Density-matrix bounds for cyanogen bromide (BrCN) as Br–C–N bends, (8e, 8o)

The model geometry is linear, with these bond lengths in Å: C–Br 1.78; C–N 1.16. From there the angle Br–C–N is set to θ = 90°, 105°, 120°, 135°, 150°, 165° and 180°. At each point H is the Coulomb Hamiltonian of 8 electrons in the 8 natural orbitals of a ¹A′ CASSCF/cc-pVDZ solution, with 20 inner orbitals (15 a′, 5 a″) kept full. This finite model is defined by its integrals in double precision, and its lower bounds say nothing about the continuum.

Orbitals at 165° (Cs labels; main atomic weights):
1 (a′): σ(C–N); N 2p 59%, C 2s 23%
2 (a′): σ(C–Br); Br 4p 50%, C 2p 28%
3 (a″): π(C–N); N 2p 53%, C 2p 46%
4 (a′): in-plane π(C–N); N 2p 52%, C 2p 46%
5 (a′): in-plane π*(C–N); C 2p 47%, N 2p 46%
6 (a″): π*(C–N); C 2p 50%, N 2p 46%
7 (a′): σ*(C–Br, C–N); C 2s 41%, Br 4p 34%
8 (a′): σ*(C–Br, C–N); C 2p 41%, N 2s 17%, N 2p 17%

E(θ) is H's lowest singlet eigenvalue, in millihartree (mEh) from −2664.666 hartree. The correlation energy will mean its depth below the restricted Hartree–Fock solution of H that is reached from Φ, the closed-shell determinant of these orbitals with most weight in that state. How do the lower bounds hold up along this path, and do MP2 or coupled cluster fall below them?

Energy bounds are rounded outwards (lower ones down, upper ones up), and MP2, CCSD and CCSD(T) energies towards E. The bounds' gaps, and the percentages that follow, come from the printed numbers.

⟨H⟩ is linear in the one- and two-electron density matrices (the moments), so its minimum under conditions that every state obeys is a lower bound, here certified in interval arithmetic. The minimizing moments are called the optimum. With annihilators a, occupations n = a†a and their total N, ⟨B†B⟩ ≥ 0 for any linear combination B of monomials aa (D), a†a† (Q) or a†a (G). For aaa (T1) or a†aa (T2), the three-electron terms cancel in ⟨B†B + BB†⟩ ≥ 0. The moments are spin-invariant, and obey the sum rules ⟨X(N − 8)⟩ = ⟨XS_z⟩ = 0 for X = 1 or a†a.

Full CI gives the trial state Ψ (¹A′), which is numerically exact, so the gaps below are the lower bounds' own slack.
θ | natural occupations | weight of Φ | correlation energy | E ≤
90° | 1.99 1.97 1.94 1.92 0.08 0.06 0.02 0.02 | 0.91 | 139 | −32.900
105° | 1.98 1.97 1.93 1.90 0.10 0.07 0.02 0.02 | 0.90 | 153 | −74.184
120° | 1.98 1.97 1.93 1.90 0.10 0.07 0.02 0.02 | 0.90 | 156 | −105.727
135° | 1.98 1.97 1.94 1.92 0.09 0.06 0.02 0.02 | 0.91 | 154 | −127.499
150° | 1.98 1.97 1.94 1.93 0.07 0.06 0.03 0.02 | 0.91 | 151 | −141.568
165° | 1.98 1.97 1.94 1.93 0.07 0.06 0.03 0.02 | 0.92 | 149 | −149.487
180° | 1.98 1.97 1.94 1.94 0.06 0.06 0.03 0.02 | 0.92 | 149 | −152.055

Lower bounds, with each gap as a share of the correlation energy:
θ | DQ | DQG | DQG+T1 | DQG+T1+T2
90° | −878 (608%) | −53.9 (15%) | −40.54 (5.5%) | −33.909 (0.73%)
105° | −911 (547%) | −93.80 (13%) | −81.45 (4.7%) | −75.300 (0.73%)
120° | −927 (526%) | −123.94 (12%) | −112.56 (4.4%) | −106.838 (0.71%)
135° | −939 (527%) | −144.29 (11%) | −133.90 (4.2%) | −128.568 (0.69%)
150° | −950 (535%) | −157.10 (10%) | −147.58 (4.0%) | −142.585 (0.67%)
165° | −957 (542%) | −164.11 (9.8%) | −155.21 (3.8%) | −150.463 (0.66%)
180° | −959 (542%) | −166.34 (9.6%) | −157.66 (3.8%) | −153.017 (0.65%)
mean seconds | 0.1 | 0.2 | 0.6 | 4.6

Next is the DQG optimum, uncertified. An eigenvalue is the least value of a condition's mean square over B with coefficients of norm 1 (– if above −10⁻⁵).
θ | DQG gap | largest difference from Ψ's occupations | T1 eigenvalue | T2 eigenvalue | gap closed by T1
90° | 21.0 | 0.015 | −0.012 | −0.017 | 64%
105° | 19.616 | 0.019 | −0.012 | −0.016 | 63%
120° | 18.213 | 0.019 | −0.010 | −0.014 | 62%
135° | 16.791 | 0.017 | −0.0093 | −0.012 | 62%
150° | 15.532 | 0.013 | −0.0087 | −0.011 | 61%
165° | 14.623 | 0.010 | −0.0081 | −0.011 | 61%
180° | 14.285 | 0.0088 | −0.0077 | −0.011 | 61%

At 90°, where the DQG gap is largest in mEh, Ψ has the leading weights |22220000⟩ 0.913, |22111100⟩ 0.019, |22202000⟩ 0.019 (digits are occupations of that point's natural orbitals, in order). The DQG optimum violates T2, for example on orbitals 3 [π(C–N)], 4 [in-plane π(C–N)], 5 [mixed] and 6 [π*(C–N)]. Take B₁ = a†₅↓a₆↑a₄↑ and B₂ = a†₄↓a₄↑a₃↑ (braces are anticommutators).
rounded mean of | Ψ | DQG
{B₁†, B₁} = n₄↑(1−n₅↓)n₆↑ + (1−n₄↑)n₅↓(1−n₆↑) = n₅↓ − n₄↑n₅↓ + n₄↑n₆↑ − n₅↓n₆↑ | 0.0385 | 0.0396
{B₂†, B₂} = n₃↑n₄↑(1−n₄↓) + (1−n₃↑)(1−n₄↑)n₄↓ | 0.0077 | 0.0032
{B₁†, B₂} = −[n₄↑ + (1−n₄↑)]a†₄↓a†₆↑a₅↓a₃↑ = −a†₄↓a†₆↑a₅↓a₃↑ | −0.0134 | −0.0150
In the last column the cross term's size exceeds the Cauchy–Schwarz limit √(0.0396×0.0032) = 0.0113. For B = B₁ + 2B₂, ⟨B†B + BB†⟩ = 0.0396 + 4×0.0032 − 4×0.0150 = −0.0076, against 0.0157 in Ψ. Alone, this 2×2 block gains next to nothing.

That optimum also violates T1, for example on orbitals 3 [π(C–N)], 4 [in-plane π(C–N)] and 6 [π*(C–N)]. Take B₁ = a₆↓a₄↑a₃↑ and B₂ = a₆↑a₄↓a₃↑.
rounded mean of | Ψ | DQG
{B₁†, B₁} = n₃↑n₄↑n₆↓ + (1−n₃↑)(1−n₄↑)(1−n₆↓) = 1 − n₃↑ − n₄↑ − n₆↓ + n₃↑n₄↑ + n₃↑n₆↓ + n₄↑n₆↓ | 0.0081 | 0.0038
{B₂†, B₂} = n₃↑n₄↓n₆↑ + (1−n₃↑)(1−n₄↓)(1−n₆↑) | 0.0044 | 0.0035
{B₁†, B₂} = [n₃↑ + (1−n₃↑)]a†₄↑a†₆↓a₆↑a₄↓ = a†₄↑a†₆↓a₆↑a₄↓ | 0.0030 | 0.0056
In the last column the cross term's size exceeds the Cauchy–Schwarz limit √(0.0038×0.0035) = 0.0036. For B = B₁ − B₂, ⟨B†B + BB†⟩ = 0.0038 + 0.0035 − 2×0.0056 = −0.0039, against 0.0065 in Ψ. Alone, this 2×2 block gains next to nothing.

At 165°, Ψ has the leading weights |22220000⟩ 0.917, |22111100⟩ 0.018, |22202000⟩ 0.016. The DQG optimum violates T2, for example on orbitals 2 [σ(C–Br)], 3 [π(C–N)], 6 [π*(C–N)] and 7 [σ*(C–Br, C–N)]. Take B₁ = a†₃↓a₆↓a₂↑ and B₂ = a†₂↓a₇↓a₂↑.
rounded mean of | Ψ | DQG
{B₁†, B₁} = n₂↑(1−n₃↓)n₆↓ + (1−n₂↑)n₃↓(1−n₆↓) = n₃↓ − n₂↑n₃↓ + n₂↑n₆↓ − n₃↓n₆↓ | 0.0392 | 0.0370
{B₂†, B₂} = n₂↑(1−n₂↓)n₇↓ + (1−n₂↑)n₂↓(1−n₇↓) | 0.0027 | 0.0000
{B₁†, B₂} = −[n₂↑ + (1−n₂↑)]a†₂↓a†₆↓a₇↓a₃↓ = −a†₂↓a†₆↓a₇↓a₃↓ | −0.0055 | −0.0067
In the last column B₂ has a mean square of about zero, which by Cauchy–Schwarz leaves no room for such a cross term. For B = B₁ + 4B₂, ⟨B†B + BB†⟩ = 0.0370 + 16×0.0000 − 8×0.0067 = −0.0166, against 0.0384 in Ψ. Alone, this 2×2 block gives E ≥ −163.97, closing 1.0% of the gap.

That optimum also violates T1, for example on orbitals 2 [σ(C–Br)], 5 [in-plane π*(C–N)] and 7, 8 [σ*(C–Br, C–N)]. Take B₁ = a₈↑a₅↑a₂↓ and B₂ = a₇↑a₅↑a₂↓.
rounded mean of | Ψ | DQG
{B₁†, B₁} = n₂↓n₅↑n₈↑ + (1−n₂↓)(1−n₅↑)(1−n₈↑) = 1 − n₂↓ − n₅↑ − n₈↑ + n₂↓n₅↑ + n₂↓n₈↑ + n₅↑n₈↑ | 0.0100 | 0.0056
{B₂†, B₂} = n₂↓n₅↑n₇↑ + (1−n₂↓)(1−n₅↑)(1−n₇↑) | 0.0040 | 0.0009
{B₁†, B₂} = [n₂↓n₅↑ − (1−n₂↓)(1−n₅↑)]a†₈↑a₇↑ = −(1 − n₂↓ − n₅↑)a†₈↑a₇↑ | −0.0045 | −0.0042
In the last column the cross term's size exceeds the Cauchy–Schwarz limit √(0.0056×0.0009) = 0.0022. For B = B₁ + B₂, ⟨B†B + BB†⟩ = 0.0056 + 0.0009 − 2×0.0042 = −0.0019, against 0.0050 in Ψ. Alone, this 2×2 block gives E ≥ −164.08, closing 0.2% of the gap.

At 180°, Ψ has the leading weights |22220000⟩ 0.918, |22111100⟩ 0.018, |22022000⟩ 0.015. The DQG optimum violates T2, for example on orbitals 2 [σ(C–Br)], 3 [π(C–N)], 5 [π*(C–N)] and 7 [σ*(C–Br, C–N)]. Take B₁ = a†₃↓a₅↓a₂↑ and B₂ = a†₂↓a₇↓a₂↑.
rounded mean of | Ψ | DQG
{B₁†, B₁} = n₂↑(1−n₃↓)n₅↓ + (1−n₂↑)n₃↓(1−n₅↓) = n₃↓ − n₂↑n₃↓ + n₂↑n₅↓ − n₃↓n₅↓ | 0.0390 | 0.0355
{B₂†, B₂} = n₂↑(1−n₂↓)n₇↓ + (1−n₂↑)n₂↓(1−n₇↓) | 0.0028 | 0.0001
{B₁†, B₂} = −[n₂↑ + (1−n₂↑)]a†₂↓a†₅↓a₇↓a₃↓ = −a†₂↓a†₅↓a₇↓a₃↓ | 0.0061 | 0.0073
In the last column the cross term's size exceeds the Cauchy–Schwarz limit √(0.0355×0.0001) = 0.0019. For B = B₁ − 4B₂, ⟨B†B + BB†⟩ = 0.0355 + 16×0.0001 − 8×0.0073 = −0.0213, against 0.0350 in Ψ. Alone, this 2×2 block, the better of two tried, gives E ≥ −166.17, closing 1.2% of the gap.

MP2, CCSD (iterated from the CISD amplitudes) and CCSD(T) are floating-point values for the same H, on the restricted Hartree–Fock solution that Φ relaxes to.
θ | HOMO–LUMO gap (hartree) | MP2 | CCSD | CCSD(T)
90° | 0.66 | −16.8 | −29.6 | −31.69
105° | 0.62 | −60.3 | −70.9 | −72.59
120° | 0.63 | −95.4 | −103.0 | −103.94
135° | 0.66 | −119.2 | −125.2 | −125.72
150° | 0.70 | −134.2 | −139.5 | −139.87
165° | 0.75 | −142.5 | −147.51 | −147.85
180° | 0.78 | −145.2 | −150.13 | −150.45
All the values shown lie above the upper bounds, and so above E.

One point's lower bound and another's upper bound enclose E(90°) − E(180°), which the trial energies put at 119.155.
conditions | at least | at most | width over that
DQG | −53.9 − (−152.055) = 98.155 | −32.900 − (−166.34) = 133.44 | 30%
DQG+T1 | −40.54 − (−152.055) = 111.515 | −32.900 − (−157.66) = 124.76 | 11%
DQG+T1+T2 | −33.909 − (−152.055) = 118.146 | −32.900 − (−153.017) = 120.117 | 1.7%
DQG+T1+T2 proves that 180° is the lowest of these points in this orbital space, whereas DQG+T1 cannot rule out 165°.